A moment bootstrap for the spinless t–V model on the square lattice with diagonal bonds at n = 1/4

Spinless fermions move on an infinite two-dimensional lattice. The bond vectors, in the lattice basis, are of two types:
  α (sides): (1,0), (0,1), with t = 1, V = 1
  β (diagonals): (1,1), (1,−1), with t = 0.25, V = 0.25
Each site has eight bonds.

  H = Σ_bonds [−t T_ij + V n_i n_j],

with T_ij = c†_i c_j + h.c. and n_i = c†_i c_i. There are n = 1/4 fermions per site, and e is the ground-state energy per site. Which families of operators raise the lower bound on e most?

Bounds on e are rounded outwards (lower ones down, upper ones up), and a tiny safety margin can shift even round values. Gaps and percentages come from the rounded bounds.

For any operators O_a, the matrix ⟨O_a† O_b⟩ is positive semidefinite. The expectation values (moments) of a ground state averaged over the symmetries of H obey this. So the least energy of all symmetric moments that do, and that have the given density, is a lower bound, which a sum of squares certifies. Sites are named by position, so 10 is the site at (1,0). The equation of motion
  [c(11), H] = −0.25 [c(00) + c(02) + c(20) + c(22)] − [c(01) + c(10) + c(12) + c(21)] + 0.25 [n(00) + n(02) + n(20) + n(22)] c(11) + [n(01) + n(10) + n(12) + n(21)] c(11)
suggests which O to try.

Positive density matrices on single bonds, kept throughout, give e ≥ −1.2501. At that optimum the amplitudes g = ⟨c†_i c_j⟩ around a site have Σg² = 8 × 0.250² ≈ 0.500, above Pauli's limit ⟨n⟩(1 − ⟨n⟩) = 0.250 × 0.750 ≈ 0.188. Operators are taken from windows: those of radius 0 to 2, counted in bonds, around the sites 00 01 02 10 11 12 hold 6, 20 and 42 sites. Taking as O every c_i and c†_i in the largest window gives −0.7769. With windows of radius 0, 1 and 2 this bound is −0.9537, −0.7969 and −0.7769.

Upper bounds come from trial states. Uncorrelated sites, filled at random, have energy 0.15625. A Hartree–Fock state with about equal densities on all sites gives e ≤ −0.6566. Separate strips holding 17/20 of the bonds, in matrix-product states of bond dimension 50, give e ≤ −0.6108. A gap is the distance from a lower bound to −0.6566, relative to the energy 0.15625 + 0.6566 ≈ 0.8129 gained over the uncorrelated sites.

Each round now tries every remaining family and keeps the best. One-site operators fill the window of radius 2, and the others that of radius 1, which has 55 bonds. Here a pair i, j is a bond; a triple i, j, k is any three connected sites; l is two bonds from i; ñ_i = n_i − ½. Adjoints are included. The 7-site ρ is the density matrix of the sites 01 02 10 11 12 20 21. A ground state also has ⟨[H, O]⟩ = 0, which is tried for number-conserving O of low degree whose equation needs no new moments. Trials above a size limit were skipped. Each entry is the rise of the rounded lower bound, in percent of the distance 0.1203 from −0.7769 to the upper bound, and 0 stands for anything under 0.05.
family | new moments at first | round 1 | round 2 | round 3 | round 4
{n_i, c†_i c_j} | 213 | 33.2 | 0.7 | 0.1 | kept
c_i c_j | 72 | 0 | 0 | 0 | 0.1
ñ_i c_j | 339 | 66.6 | kept | kept | kept
ñ_i ñ_j | 70 | 0 | 0 | 0 | 0.1
c_i c_j c_k | 1070 | 0 | 0 | not tried | not tried
c†_i c_l | 269 | 0 | 0 | 0 | not tried
c_i c_l | 153 | 0 | 0 | 0 | 0
ñ_i c_l | 653 | 0 | not tried | not tried | not tried
7-site ρ | 464 | 36.0 | 1.5 | kept | kept
⟨[H, O]⟩ = 0 | 0 | no equations | no equations | 0.1 | 0.5
Most of what 7-site ρ offered in round 1 is also supplied by ñ_i c_j. Most of what {n_i, c†_i c_j} offered in round 1 is also supplied by ñ_i c_j.

In the ladder each row adds to those above it. The last columns are some uncertified means at one optimum. Sums and limits use their unrounded values.
added | moments | largest matrix | seconds for this solve alone | lower bound | gap | T_ij on α | n_i n_j on α | T_ij on β | n_i n_j on β | Σg² | Pauli's limit
bonds only | 5 | 2 | <0.1 | −1.2501 | 73% | 0.500 | 0.000 | 0.500 | 0.000 | 0.500 | 0.188
c_i | 29 | 42 | <0.1 | −0.7769 | 15% | 0.337 | 0.000 | 0.208 | 0.000 | 0.156 | 0.188
ñ_i c_j | 368 | 152 | 2 | −0.6968 | 4.9% | 0.332 | 0.022 | 0.202 | 0.049 | 0.151 | 0.188
7-site ρ | 772 | 152 | 3 | −0.6950 | 4.7% | 0.333 | 0.024 | 0.203 | 0.049 | 0.152 | 0.188
{n_i, c†_i c_j} | 949 | 153 | 4 | −0.6949 | 4.7% | 0.333 | 0.024 | 0.203 | 0.049 | 0.152 | 0.188
⟨[H, O]⟩ = 0 | 949 | 153 | 5 | −0.6943 | 4.6% | 0.333 | 0.024 | 0.203 | 0.050 | 0.152 | 0.188

From the bound −0.6943 after round 4, leaving out c_i costs 0.0458; ñ_i c_j costs 0.0240; 7-site ρ costs 0.0017; {n_i, c†_i c_j} costs 0.0006; ⟨[H, O]⟩ = 0 costs 0.0006.

The gap 0.0377 of the best bound splits among the terms of H by the difference of their uncertified means:
term | coefficient per site | mean in the bound | in the best trial state | part of the gap
T_ij on α bonds | −2 | 0.33310 | 0.32785 | 0.011
n_i n_j on α bonds | 2 | 0.02444 | 0.03563 | 0.022
T_ij on β bonds | −0.5 | 0.20345 | 0.19712 | 0.003
n_i n_j on β bonds | 0.5 | 0.04958 | 0.05279 | 0.002

Result: −0.6943 ≤ e ≤ −0.6566, a gap of 4.6%.